Limits on short-range order in an alloy on the fcc lattice

The infinite fcc lattice consists of the integer points (x, y, z) with x + y + z even, with metric R² = x² + y² + z². A fraction θ of the sites hold solute atoms (n = 1), and the rest host atoms (n = 0). Each symmetry class of pairs has a mean P = ⟨nᵢnⱼ⟩ and a Warren–Cowley parameter α = (P − θ²)/(θ − θ²).

class | R² | example | pairs per site
1 | 2 | (0,0,0) to (1,1,0) | 6
2 | 4 | (0,0,0) to (2,0,0) | 3
3 | 6 | (0,0,0) to (2,1,1) | 12
5 | 10 | (0,0,0) to (3,1,0) | 12

Bound α₅ from both sides, over all arrangements with (θ, α₁, α₂, α₃) = (1/6, 0.7, 0.4, 0.4), (1/2, 0.2, 0.8, 0.15), (1/2, 0.1, −0.75, 0.05) or (1/5, −0.15, −0.15, 0.15).

An inequality that holds in every state of a small cluster can be averaged over all the cluster's symmetry images. That makes it a linear constraint on the moments (θ, P₁, P₂, P₃, P₅) in any configuration, periodic or not. Below, a, b, c, … are the values on a cluster's sites, in order, and brackets give the classes of their pairs. Coexisting domains of periodic structures attain any weighted mean of their moments.

For (1/6, 0.7, 0.4, 0.4), P = (1 + 5α)/36.
Trivially P₁ ≥ 0, so α₁ ≥ −1/5. Let I be solute atoms only at (0,0,0), with periods (2,2,0), (2,0,2), (0,2,2) (8-site cell, space group Fm-3m), with moments (1/8, 0, 0, 0, 0). Let II be solute atoms only where 2x + z ≡ 0 mod 4 (4-site cell, D0₂₂ order), with moments (1/4, 0, 1/6, 1/12, 0). The mixture (2/3) I + (1/3) II attains it.
On the pair a (0,0,0), b (1,1,0) [in class 1], L₁ = ⟨a(1−b)⟩ = θ − P₁ ≥ 0.
P₁ = θ − L₁ ≤ 1/6, so α₁ ≤ 1. Let III be the pure host, with moments (0, 0, 0, 0, 0). Let IV be the pure solute, with moments (1, 1, 1, 1, 1). The mixture (5/6) III + (1/6) IV attains it.

Now fix α₁ = 0.7, so that P₁ = 1/8.
On the right triangle a (0,0,0), b (2,0,0), c (1,1,0) [ac, bc in class 1; ab in 2], the integer N = a+b−c has ⟨N⟩ = θ and ⟨N²⟩ = 3θ − 4P₁ + 2P₂, so N(N−1) ≥ 0 gives L₂ = θ − 2P₁ + P₂ ≥ 0.
P₂ = 2P₁ + L₂ − θ ≥ 1/12, so α₂ ≥ 2/5. Let V be solute atoms only where x + y − z ≡ 0 mod 4 (2-site cell, L1₁ order), with moments (1/2, 1/4, 0, 1/4, 1/4). The mixture (3/4) III + (1/6) V + (1/12) IV attains it.
On (0,0,0), (2,0,0) [in class 2], L₃ = ⟨b(1−a)⟩ = θ − P₂ ≥ 0.
P₂ = θ − L₃ ≤ 1/6, so α₂ ≤ 1. Let VI be solute atoms only at (0,0,0), with periods (2,0,0), (0,2,0), (0,0,2) (4-site cell, L1₂ order), with moments (1/4, 0, 1/4, 0, 0). The mixture (17/24) III + (1/6) VI + (1/8) IV attains it.

Now fix α₂ = 0.4, so that P₁ = 1/8 and P₂ = 1/12.
On (0,0,0), (1,1,0), (−1,0,1) [ab, ac in 1; bc in 3], (b+c−a)(b+c−a−1) ≥ 0 gives L₄ = θ − 2P₁ + P₃ ≥ 0.
P₃ = 2P₁ + L₄ − θ ≥ 1/12, so α₃ ≥ 2/5. Let VII be solute atoms only where x + y − z ≡ 0, 2 mod 8 (4-site cell, space group R-3m), with moments (1/2, 3/8, 1/4, 1/4, 1/8). The mixture (2/3) III + (1/3) VII attains it.
On (0,0,0), (2,0,0), (1,2,1) [ab in 2; ac, bc in 3], (a+b−c)(a+b−c−1) ≥ 0 gives L₅ = θ + P₂ − 2P₃ ≥ 0.
P₃ = (θ + P₂ − L₅)/2 ≤ 1/8, so α₃ ≤ 7/10. The mixture (3/4) III + (1/6) V + (1/12) IV attains it.

Now fix α₃ = 0.4, so that P₁ = 1/8, P₂ = 1/12 and P₃ = 1/12.
On (0,0,0), (3,1,0), (1,0,1) [ac in 1; bc in 3; ab in 5], (a+b−c)(a+b−c−1) ≥ 0 gives L₆ = θ − P₁ − P₃ + P₅ ≥ 0.
P₅ = P₁ + P₃ + L₆ − θ ≥ 1/24, so α₅ ≥ 1/10. The mixture (2/3) III + (1/3) VII attains it.
On a (1,−1,0), b (0,0,0), c (2,0,0), d (1,1,0), e (−1,0,1) [ab, ac, bd, be, cd in 1; ad, bc in 2; ae, de in 3; ce in 5], N = a−b−c+d+e has ⟨N⟩ = θ and ⟨N²⟩ = 5θ − 10P₁ + 4P₂ + 4P₃ − 2P₅, so N(N−1) ≥ 0 gives L₇ = 2θ − 5P₁ + 2P₂ + 2P₃ − P₅ ≥ 0.
P₅ = 2θ − 5P₁ + 2P₂ + 2P₃ − L₇ ≤ 1/24, so α₅ ≤ 1/10. The mixture (2/3) III + (1/3) VII attains it. That forces α₅ = 1/10.

For (1/2, 0.2, 0.8, 0.15), P = (1 + α)/4, so P₁ = 3/10, P₂ = 9/20 and P₃ = 23/80.
On a (−2,0,0), b (0,0,0), c (2,0,0), d (−1,1,0), e (1,1,0), f (−1,0,1), g (1,0,1), k (0,1,1), l (2,1,1), add these lines, whose means follow the arrows:
  4b + 2(e + g + k) + a → 11θ
  2(cl + df + eg) + bk − (ad + af + bd + bf + dk + fk) − 2(ce + cg + el + gl) → −7P₁
  −2(bc + de + fg + kl) − 3ab → −11P₂
  −ak − 2(bl + dg + ef) → −7P₃
  3(dl + fl) + 2(ae + ag + cd + cf) → 14P₅
Over 2⁹ states the least sum is 0, so L₈ = 11θ − 7P₁ − 11P₂ − 7P₃ + 14P₅ ≥ 0.
P₅ = (7P₁ + 11P₂ + 7P₃ + L₈ − 11θ)/14 ≥ 57/224, so α₅ ≥ 1/56. Let VIII be solute atoms only where y ≡ 0 mod 2 (2-site cell, L1₀ order), with moments (1/2, 1/6, 1/2, 1/6, 1/6). Let IX be solute atoms only where 10x + z ≡ 0, 1, 2, 3, 4, 6, 12, 13, 14, 15 mod 20 (20-site cell, space group I-4m2), with moments (1/2, 1/3, 13/30, 1/3, 17/60). The mixture (1/5) VI + (9/40) VIII + (3/8) IX + (1/10) VII + (1/10) IV only reaches 1/40.
On the sites of L₈, add:
  3a + 2(b + d + f + l) → 11θ
  2(ce + cg + cl + df + eg + el + gl) + ad + af + bd + bf + bk + dk + fk → 21P₁
  −2(bc + de + fg + kl) − 3ab → −11P₂
  −ak − 2(bl + dg + ef) → −7P₃
  −2(ae + ag + cd + cf) − 3(dl + fl) → −14P₅
Over 2⁹ states the least sum is 0, so L₉ = 11θ + 21P₁ − 11P₂ − 7P₃ − 14P₅ ≥ 0.
P₅ = (11θ + 21P₁ − 11P₂ − 7P₃ − L₉)/14 ≤ 387/1120, so α₅ ≤ 107/280. Let X be solute atoms only where 5x + z ≡ 0, 2, 4, 7 mod 10 (10-site cell, space group Cmmm), with moments (2/5, 1/10, 1/3, 1/10, 3/20). Let XI be solute atoms only where 8x + z ≡ 0, 1, 3, 5, 6, 8, 11, 14 mod 16 (16-site cell, space group I4/mmm), with moments (1/2, 5/24, 5/12, 1/6, 7/24). The mixture (1/8) III + (3/8) X + (3/10) XI + (1/5) IV only reaches 3/8. These bounds on α₅ span 18% of a lone pair's range, −1 to 1. They rule out α₅ = 0.

For (1/2, 0.1, −0.75, 0.05), P = (1 + α)/4, so P₁ = 11/40, P₂ = 1/16 and P₃ = 21/80.
On a (1,0,−1), b (0,1,−1), c (2,1,−1), d (1,2,−1), e (0,0,0), f (2,0,0), g (3,1,0), k (0,2,0), l (1,3,0), m (1,0,1), o (0,1,1), p (2,1,1), r (1,2,1), add:
  2(g + l) + a + b + c + d + m + o + p + r → 12θ
  af + bk + cg + dl + fm + gp + ko + lr − (ac + bd + cf + dk + fg + fp + kl + kr + mp + or) − 2(ab + mo) → −6P₁
  2(am + bo) + ad + bc + cp + dr + ef + ek + mr + op → 12P₂
  −(ak + ap + bf + br + ce + cm + de + do + ep + er + fo + km) − 2(ao + bm + cl + dg + gr + lp) − 3(ag + bl + gm + lo) → −36P₃
  3(al + bg + go + lm) + 2(fl + gk) + eg + el → 18P₅
  ar + bp + co + dm − 4gl → 0, in a further class 4, with R² = 8
Over 2¹³ states the least sum is 0, so L₁₀ = 2θ − P₁ + 2P₂ − 6P₃ + 3P₅ ≥ 0.
P₅ = (P₁ + 6P₃ + L₁₀ − 2θ − 2P₂)/3 ≥ 29/120, so α₅ ≥ −1/30. Let XII be solute atoms only where 2x + z ≡ 0, 1 mod 4 (4-site cell, chalcopyrite-like order), with moments (1/2, 1/6, 1/3, 1/3, 1/6). The mixture (1/48) III + (1/40) XII + (4/5) V + (2/15) VII + (1/48) IV attains it.
P₅ = 2θ − 5P₁ + 2P₂ + 2P₃ − L₇ ≤ 11/40, so α₅ ≤ 1/10. Let XIII be solute atoms only where z ≡ 0, 1 mod 4 (4-site cell, space group P4/nmm), with moments (1/2, 1/3, 1/3, 1/6, 1/3). The mixture (3/80) III + (17/20) V + (3/40) XIII + (3/80) IV attains it. These bounds on α₅ span 6.7% of a lone pair's range, −1 to 1.

For (1/5, −0.15, −0.15, 0.15), P = (1 + 4α)/25, so P₁ = 2/125, P₂ = 2/125 and P₃ = 8/125.
On a (1,0,−1), b (0,0,0), c (2,0,0), d (1,1,0), e (1,3,0), f (1,0,1) [ab, ac, ad, bd, bf, cd, cf, df in 1; af, bc, de in 2; ae, be, ce, ef in 5], N = a+b+c+d+e+f has ⟨N⟩ = 6θ and ⟨N²⟩ = 6θ + 16P₁ + 6P₂ + 8P₅, so (N−1)(N−2) ≥ 0 gives L₁₁ = 1 − 6θ + 8P₁ + 3P₂ + 4P₅ ≥ 0.
P₅ = (6θ + L₁₁ − 1 − 8P₁ − 3P₂)/4 ≥ 3/500, so α₅ ≥ −17/80. Let XIV be solute atoms only where 3x + 5y − z ≡ 0 mod 12 (6-site cell, space group C2/m), with moments (1/6, 0, 0, 1/18, 1/36). Let XV be solute atoms only at (0,0,0), (3,3,0), (1,2,1), (2,0,2), (0,2,2), (2,1,3), with periods (4,0,0), (0,4,0), (0,0,4) (32-site cell, space group R32), with moments (3/16, 1/64, 0, 3/64, 1/64). Let XVI be solute atoms only at (0,0,0), (0,1,1), with periods (1,1,2), (−1,2,1), (2,2,−2) (9-site cell, space group P-31m), with moments (2/9, 1/18, 0, 1/18, 0). Let XVII be solute atoms only at (0,0,0), (0,3,1), (1,1,2), (1,2,3), with periods (2,0,0), (0,4,0), (0,0,4) (16-site cell, space group P4₂/mnm), with moments (1/4, 1/48, 1/12, 5/48, 1/48). Let XVIII be solute atoms only at (0,0,0), (0,1,1), with periods (1,1,2), (1,1,−2), (2,−2,0) (8-site cell, space group P2/c), with moments (1/4, 1/24, 0, 1/12, 1/24). The mixture (54/175) XIV + (64/175) XV + (9/175) XVI + (24/125) XVII + (72/875) XVIII only reaches −4/35.
On a (1,0,−1), b (0,1,−1), c (0,0,0), d (3,1,0), e (2,2,0), f (1,3,0), g (1,0,1), k (0,1,1) [ab, ac, bc, cg, ck, de, ef, gk in 1; ag, bk in 2; ad, ae, ak, be, bf, bg, dg, eg, ek, fk in 3; ce, df in 4; af, bd, cd, cf, dk, fg in 5], N = a+b+c−d−e−f+g+k has ⟨N⟩ = 2θ and ⟨N²⟩ = 8θ + 16P₁ + 4P₂ − 12P₃ − 12P₅, so N(N−1) ≥ 0 gives L₁₂ = 3θ + 8P₁ + 2P₂ − 6P₃ − 6P₅ ≥ 0.
P₅ = (3θ + 8P₁ + 2P₂ − 6P₃ − L₁₂)/6 ≤ 47/750, so α₅ ≤ 17/120. Let XIX be solute atoms only where 3x − 2y − z ≡ 0 mod 7 (7-site cell, space group R-3), with moments (1/7, 0, 0, 1/28, 1/28). Let XX be solute atoms only where 3x − 6y − z ≡ 0, 1, 2 mod 15 (15-site cell, space group P-1), with moments (1/5, 1/90, 1/45, 11/180, 1/18). Let XXI be solute atoms only where x − z ≡ 0 mod 3 (3-site cell, space group Immm), with moments (1/3, 1/18, 1/9, 1/6, 1/9). Let XXII be solute atoms only where 4x + 3y − 2z ≡ 0, 1, 3, 10 mod 12 (12-site cell, space group Fddd), with moments (1/3, 1/12, 0, 5/36, 5/36). The mixture (7/25) XIX + (3/5) XX + (3/125) XXI + (12/125) XXII only reaches 29/240. These bounds on α₅ span 28% of a lone pair's range, −1/4 to 1.

The searches whose results were kept took 3 s.